Forces and potentials from energy bounds for ¹A′ and ³A′ in BeHeH⁵⁺ (isosceles triangle with apex angle 90°, R = 2 bohr)

Two electrons move in the continuum around fixed nuclei: Be and H are each a distance R from He, at an angle of 90°, where R = 2. In atomic units Ĥ = h₁ + h₂ + 1/r₁₂, with h = −∇²/2 − 4/r_Be − 2/r_He − 1/r_H. Energies omit the nuclear repulsion, 2/2 + 8/2 + 4/2.828 ≈ 6.414. The point group is Cs, with Be at (0.90, 0, 0), He at (−0.99, −0.63, 0) and H at (−1.63, 1.26, 0). In each of the sectors ¹A′ (totally symmetric) and ³A′, the levels are E₀ ≤ E₁ ≤ …, with each multiplet counted once. What does an enclosure of E₀ prove about the exact state?

Bounds are rounded outwards (lower ones and ρ down, upper ones up), and the factor 2λ + 2c − s is rounded up. Relative widths come from the printed numbers.

Certified lower bounds on the levels of h include −9.382 (1a′), −4.634 (2a′), −3.394 (3a′) and −3.246 (4a′). Their sums bound the levels of Ĥ, as the repulsion is positive. Bazley's projection, 1/r₁₂ ≥ (Q r₁₂ Q)⁻¹ with Q spanned by the pairs of 29 orbitals, restores part of it:

sector | some low configurations without repulsion | Bazley's E₀ ≥ | Bazley's E₁ ≥
¹A′ | (1a′)² −18.764, 1a′ 2a′ −14.016, 1a′ 3a′ −12.776 | −16.637 | −13.434
³A′ | 1a′ 2a′ −14.016, 1a′ 3a′ −12.776, 1a′ 4a′ −12.628 | −13.451 | −12.065

A normalized ψ of K correlated Gaussians has λ = ⟨Ĥ⟩ and r = (Ĥ − λ)ψ. Even with half its kinetic energy, h is certified to stay above −19.7. So with T the electrons' kinetic energy and any s > 0, Ĥ + c ≥ (T + s)/2 for c = 39.4 + s/2. Given ρ ≤ E₁ and μ ≥ ⟨r|(Ĥ + c)⁻¹|r⟩, the weighted Temple inequality bounds λ − E₀ by ε = μ(ρ + c)/(ρ − λ). Where Bazley's bound on E₀ is closer, ε is the distance to that. The part χ of ψ orthogonal to the exact state lies above ρ and has ⟨χ|Ĥ − E₀|χ⟩ ≤ ε, so ‖χ‖² ≤ b = ε/(ρ − λ) and ⟨χ|T|χ⟩ ≤ τ = 2ε + (2λ + 2c − s)b. By hydrogen's inequality ⟨χ|1/r|χ⟩ ≤ ‖χ‖‖∇χ‖, its 1/r₁₂ is at most √(bτ), and its Σ1/r over both electrons twice that. For an operator A ≥ 0, √⟨A⟩ obeys the triangle inequality, so the exact mean lies between the two values (√⟨ψ|A|ψ⟩ ± √⟨χ|A|χ⟩)², once the larger is divided by 1 − b. Each step is rounded outwards, with μ covering the rounding of λ, and each ± has one more unit in its last digit for the rounding of the root before it.

¹A′ has ρ = −13.434, s = 10 and c = 44.4. Some smaller bases give:

K | λ | μ | ε | b | τ | √(T in ψ) ± √τ | exact T
16 | −16.3721 | 0.00290 | 0.0306 | 0.0105 | 0.545 | 3.691 ± 0.740 | [8, 20]
32 | −16.37330 | 0.000334 | 0.00352 | 0.00120 | 0.0624 | 3.690 ± 0.251 | [11.8, 15.6]
64 | −16.373431 | 2.46×10⁻⁵ | 0.000260 | 8.85×10⁻⁵ | 0.00460 | 3.6903 ± 0.0680 | [13.1, 14.2]

At K = 128 (16 s), λ = −16.3734400 and μ = 2.84×10⁻⁶. Rounding up, ε = 0.0000300, b = 0.0000300/2.9394400 = 1.03×10⁻⁵, τ = 2·0.0000300 + 46.06·1.03×10⁻⁵ = 0.000535 and √(bτ) = 7.43×10⁻⁵.

A | mean in ψ | its root ± √(bound in χ) | exact mean | relative width
T | 13.61815 | 3.6903 ± 0.0233 | [13.44, 13.80] | 2.6%
1/r₁₂ | 2.185009 | 1.47818 ± 0.00863 | [2.159, 2.211] | 2.4%
Σ1/r_Be | 7.36159 | 2.7132 ± 0.0123 | [7.29, 7.43] | 1.9%
Σ1/r_He | 1.00983 | 1.0049 ± 0.0123 | [0.985, 1.035] | 5.0%
Σ1/r_H | 0.71060 | 0.8430 ± 0.0123 | [0.690, 0.732] | 5.9%

³A′ has ρ = −12.065, s = 10 and c = 44.4. Some smaller bases give:

K | λ | μ | ε | b | τ | √(T in ψ) ± √τ | exact T
32 | −13.4079 | 0.00251 | 0.0431 | 0.0321 | 1.76 | 3.17 ± 1.34 | [3, 22]
64 | −13.40901 | 0.000306 | 0.00737 | 0.00549 | 0.301 | 3.170 ± 0.550 | [6.8, 14.0]
128 | −13.409131 | 2.98×10⁻⁵ | 0.000717 | 0.000534 | 0.0292 | 3.170 ± 0.172 | [8.9, 11.2]

At K = 256 (55 s), λ = −13.409142 and μ = 5.11×10⁻⁶. Rounding up, ε = 0.000123, b = 0.000123/1.344142 = 9.16×10⁻⁵, τ = 2·0.000123 + 51.99·9.16×10⁻⁵ = 0.00501 and √(bτ) = 0.000678.

A | mean in ψ | its root ± √(bound in χ) | exact mean | relative width
T | 10.04995 | 3.1702 ± 0.0709 | [9.60, 10.51] | 9.1%
1/r₁₂ | 0.54903 | 0.7410 ± 0.0262 | [0.510, 0.589] | 14%
Σ1/r_Be | 4.56510 | 2.1366 ± 0.0370 | [4.40, 4.73] | 7.2%
Σ1/r_He | 2.43876 | 1.5617 ± 0.0370 | [2.32, 2.56] | 9.8%
Σ1/r_H | 0.87023 | 0.9329 ± 0.0370 | [0.80, 0.95] | 17%

The total energy E is E₀ ∈ [λ − ε, λ] plus the centres' own [6.4142, 6.4143]. The virial theorem gives the force on a uniform stretch, −R dE/dR = E + ⟨T⟩:

state | E | E + ⟨T⟩ | dE/dR | the frame tends to
¹A′ | [−9.9593, −9.9591] | [3.4807, 3.8409] | [−1.93, −1.74] | expand
³A′ | [−6.9951, −6.9948] | [2.6049, 3.5152] | [−1.76, −1.30] | expand

The exact means are ordered as follows.
T: ³A′ < ¹A′
1/r₁₂: ³A′ < ¹A′
Σ1/r_Be: ³A′ < ¹A′
Σ1/r_He: ¹A′ < ³A′
Σ1/r_H: ¹A′ < ³A′